A waveguide of width 4 with two bulges

x | 0 | 1 | 7 | 9 | 11 | 13 | 15 | 16 | 18
ceiling | 4 | 5 | 4 | 4 | 5 | 5 | 6 | 5 | 4
floor | 0 | −1 | 0 | 0 | −1 | −1 | −2 | −1 | 0

Two hard walls run straight between these heights, and level beyond them. Bound the eigenvalues λₙ of −∇² below the continuum.

Bounds are rounded outwards (lower ones down, upper ones up), and all levels with the potential V are rounded down. Gaps and percentages come from the printed numbers.

The continuum's edge is π²/16 = 0.6168503. A cross-section of width w costs at least V = π²/w², so the lowest level of −f″ + Vf is a lower bound. Trial states f(x) times the local transverse ground state instead see W = V + (π²(a² + ab + b²)/3 + (a − b)²/4)/w², where a and b are the floor's and ceiling's slopes. So every level of −f″ + Wf is an upper bound (Born–Huang).

x | w | a, b | Ww²
0 to 1 | 4 to 6 | −1, 1 | 4π²/3 + 1 = 14.16
1 to 7 | 6 to 4 | 1/6, −1/6 | 109π²/108 + 1/36 = 9.989
7 to 9 | 4 | 0, 0 | π² = 9.870
9 to 11 | 4 to 6 | −1/2, 1/2 | 13π²/12 + 1/4 = 10.94
11 to 13 | 6 | 0, 0 | π² = 9.870
13 to 15 | 6 to 8 | −1/2, 1/2 | 13π²/12 + 1/4 = 10.94
15 to 16 | 8 to 6 | 1, −1 | 4π²/3 + 1 = 14.16
16 to 18 | 6 to 4 | 1/2, −1/2 | 13π²/12 + 1/4 = 10.94

At the energy edge − κ², the solution that decays on the left starts with f′/f = κ. By Sturm, a level lies lower exactly if f has a node or ends with f′/f < −κ. In unit steps, integrate with each step's least V at κ = 0.57, and with its largest W at κ = 0.46. The integration carries unrounded values.

to x | w there | least V | f′/f | largest W | f′/f
1 | 6 | 0.274 | 0.351 | 0.885 | 0.626
2 | 17/3 | 0.274 | 0.246 | 0.311 | 0.321
3 | 16/3 | 0.307 | 0.210 | 0.351 | 0.200
4 | 5 | 0.347 | 0.219 | 0.400 | 0.162
5 | 14/3 | 0.395 | 0.263 | 0.459 | 0.185
6 | 13/3 | 0.453 | 0.333 | 0.532 | 0.260
7 | 4 | 0.526 | 0.420 | 0.624 | 0.374
8 | 4 | 0.617 | 0.517 | 0.617 | 0.424
9 | 4 | 0.617 | 0.553 | 0.617 | 0.445
10 | 5 | 0.395 | 0.425 | 0.684 | 0.498
11 | 6 | 0.274 | 0.285 | 0.438 | 0.355
12 | 6 | 0.274 | 0.208 | 0.274 | 0.159
13 | 6 | 0.274 | 0.157 | 0.274 | 0.019
14 | 7 | 0.201 | 0.055 | 0.304 | −0.085
15 | 8 | 0.154 | −0.085 | 0.223 | −0.306
16 | 6 | 0.154 | −0.252 | 0.393 | −0.459
17 | 5 | 0.274 | −0.361 | 0.438 | −0.783
18 | 4 | 0.395 | −0.402 | 0.684 | −1.866

The first ends above −0.57 with no node, so no level is below 0.2919. The second ends below −0.46, so λ₁ ≤ 0.4053. These and finer steps give these levels, where with V only the first is a bound:

step | levels with V | with W
1 | 0.2967, 0.4253, 0.5211 | 0.3982, 0.5253
1/4 | 0.3177, 0.4480, 0.5493 | 0.3639, 0.4887, 0.5995
1/32 | 0.3248, 0.4557, 0.5585 | 0.3552, 0.4793, 0.5893

Cutting off a lead 1.5 widths down with a Robin wall of coefficient κ leaves a tail that costs at least its threshold minus κ². So λₙ is at least the smaller of that and the cut region's n-th level, which finite elements bound by Lehmann–Goerisch. The same functions, with tails that decay at the rate κ, give upper bounds. Binding is the edge minus the upper bound.

n | κ | lower | upper | binding/edge | gap/binding
1 | 0.5237 | 0.342464 | 0.342465 | 44.5% | 0.00036%
2 | 0.3826 | 0.470352 | 0.470360 | 23.7% | 0.0055%
3 | 0.1954 | 0.578652 | 0.578657 | 6.19% | 0.013%

Neumann cuts at x = 0 and 18 leave level 4 at or above 0.7205, so exactly three levels lie below the edge. Of the binding energies of the first three, in steps of 1/32, V gives 106%, 110% and 153%, and W gives 95%, 94% and 72%.